Pairing of 70 active spin-½ atoms in shells of a circular trap: quasi-spin bounds

Above four frozen levels, the model keeps six levels at ε = 0, 1, 2, 3, 4, 5 (in model units), with room for Ω = 5, 6, 7, 8, 9, 10 time-reversed pairs. All 70 spin-½ atoms are paired (seniority 0). With p_j pairs in level j, and S₊ = Σ S_j₊ creating a pair in any state,
H = 2 p₂ + 4 p₃ + 6 p₄ + 8 p₅ + 10 p₆ − G S₊S₋, G = 0.1.
Bound the lowest energy E in this sector.

Bounds are rounded outwards (lower ones down, upper ones up), and the terms that go into them to the safe side. Gaps come from the printed numbers, unless stated otherwise.

The levels are quasi-spins 5/2, 3, 7/2, 4, 9/2, 5, with S_j₊S_j₋ = p_j(Ω_j − p_j + 1). The Fermi sea p = (5, 6, 7, 8, 9, 0) gives E ≤ 160 − 0.1·(5·1 + 6·1 + 7·1 + 8·1 + 9·1) = 156.5. The total quasi-spin is ≤ 45/2, so its Casimir gives S₊S₋ ≤ 35·11 = 385 and E ≥ 160 − 0.1·385 = 121.5. The state φ that attains 385 fills each level to 7/9, and has energy (7/9)·260 − 38.5 ≤ 163.73.

Schur complement. The state φ draws 35 of 45 places without replacement, so its energy variance is (35·10/44)·[2000/45 − (260/45)²] ≤ 87.992. Orthogonal to φ the quasi-spin is ≤ 43/2, so S₊S₋ ≤ 34·10 and H ≥ 160 − 0.1·340 = 126. With φ's energy rounded down, the lower root of (163.722 − E)(126 − E) = 87.992 gives E ≥ 123.79.

Two-level pieces. Write H as a sum of five pieces, each with one step of the spectrum and a share of G, so that E is at least the sum of their minima. With q pairs above level k, a piece is tridiagonal in q, for two quasi-spins that Perron–Frobenius makes maximal.
k | piece | quasi-spins | q | lowest ≥
1 | 2 q − 0.001 S₊S₋ | 5/2, 20 | 30 to 35 | 59.664
2 | 2 q − 0.001 S₊S₋ | 11/2, 17 | 24 to 34 | 47.723
3 | 2 q − 0.021 S₊S₋ | 9, 27/2 | 17 to 27 | 28.944
4 | 2 q − 0.036 S₊S₋ | 13, 19/2 | 9 to 19 | 11.003
5 | 2 q − 0.041 S₊S₋ | 35/2, 5 | 0 to 10 | −4.136
Piece 1 has diagonal (59.665, 61.682, 63.703, 65.728, 67.757, 69.79) and off-diagonal −0.001·(√1550, 48, √2376, √1904, √1050). Shifted by −59.664, its pivots are 0.00100, 0.468, 4.03, 6.06, 8.09, 10 > 0.
Summing all five, E ≥ 143.19.

Barta. No off-diagonal element of H is positive, so E is at least the least local energy Hψ/ψ of any ψ > 0. With the amplitude Π x_j^p_j on each placement of the 35 pairs, Hψ/ψ = Σ 2ε_j p_j − G[35 + (Σ p_j/x_j)(Σ (Ω_j − p_j) x_j)]. For x = 1, 0.832, 0.671, 0.505, 0.341, 0.176, the five lowest of the 2,793 fillings p and the highest are
(5, 3, 0, 8, 9, 10): 226 − 0.1·(35 + 107.659·7.193) ≥ 145.06
(5, 6, 0, 5, 9, 10): 214 − 0.1·(35 + 105.324·6.212) ≥ 145.07
(5, 6, 7, 8, 9, 0): 160 − 0.1·(35 + 64.879·1.76) ≥ 145.08
(4, 4, 0, 8, 9, 10): 228 − 0.1·(35 + 107.861·7.361) ≥ 145.10
(0, 1, 7, 8, 9, 10): 250 − 0.1·(35 + 110.687·9.16) ≥ 145.11
(0, 6, 7, 8, 9, 5): 210 − 0.1·(35 + 88.288·5.88) ≥ 154.58
So E ≥ 145.06.

Cauchy–Schwarz. Here the hole ordering S₊S₋ = S₋S₊ + 25 does better. With weights w = 0.05, 0.075, 0.117, 0.173, 0.25, 0.335 of sum 1, S₋S₊ ≤ Σ S_j₋S_j₊/w_j, so H ≥ Σ f_j(p_j) − 2.5 with convex f_j:
f₁ = −(0.1/0.05)(p + 1)(5 − p), increments −6.00, −2.00, 2.00, 6.00, 10.00
f₂ = 2 p − (0.1/0.075)(p + 1)(6 − p), increments −3.33, −0.67, 2.00, 4.67, 7.33, 10.00
f₃ = 4 p − (0.1/0.117)(p + 1)(7 − p), increments −0.27, 1.44, 3.15, 4.85, 6.56, 8.27, 9.98
f₄ = 6 p − (0.1/0.173)(p + 1)(8 − p), increments 2.53, 3.69, 4.84, 6.00, 7.16, 8.31, 9.47, 10.62
f₅ = 8 p − (0.1/0.25)(p + 1)(9 − p), increments 5.20, 6.00, 6.80, 7.60, …, 11.60
f₆ = 10 p − (0.1/0.335)(p + 1)(10 − p), increments 7.61, 8.21, 8.81, 9.40, …, 12.99
The 35 smallest increments end at 10.00 (next: 10.00) and give p = (5, 6, 7, 7, 6, 4), so E ≥ 0 + 12 + 28 + 37.375 + 39.6 + 31.044 − 2.5 ≥ 145.51.

The projected BCS state (S₁₊ + 0.81 S₂₊ + 0.61 S₃₊ + 0.43 S₄₊ + 0.26 S₅₊ + 0.14 S₆₊)³⁵|0⟩/35! has a squared norm of about 1.76×10⁻¹⁷, the t³⁵ coefficient of (1 + t)⁵ (1 + 0.6561 t)⁶ (1 + 0.3721 t)⁷ (1 + 0.1849 t)⁸ (1 + 0.0676 t)⁹ (1 + 0.0196 t)¹⁰. It has ⟨p⟩ ≈ 4.88, 5.78, 6.56, 7.05, 6.52, 4.20 and, from unrounded values, Σ 2ε_j⟨p_j⟩ ≤ 174.3188 and ⟨S₊S₋⟩ ≥ 266.1272, so E ≤ 174.3188 − 0.1·266.1272 ≤ 147.707. Barta's least and greatest local energies Hψ/ψ for a converged ψ > 0 (2,793 components, 0.1 s) give 147.688 ≤ E ≤ 147.689, with ⟨p⟩ ≈ 4.88, 5.79, 6.58, 7.07, 6.57, 4.11. That upper bound is a gain of 8.811 on the sea, of which this projected state misses 0.20%.

The column G = 0.1 gives the gap from each lower bound above to 147.689, as a share of that gain. The other two use their own gains, and retuned, unrounded bounds.
method | G = 0.025 | G = 0.1 | G = 0.4 | time
Casimir | 10698% | 297% | 37% | <1 ms
Schur | 11826% | 271% | 22% | <1 ms
two-level pieces | 255% | 51% | 2.7% | 0.1 s
Barta | 676% | 30% | 1.0% | 0.2 s
Cauchy–Schwarz | 0.65% | 25% | 17% | 0.1 s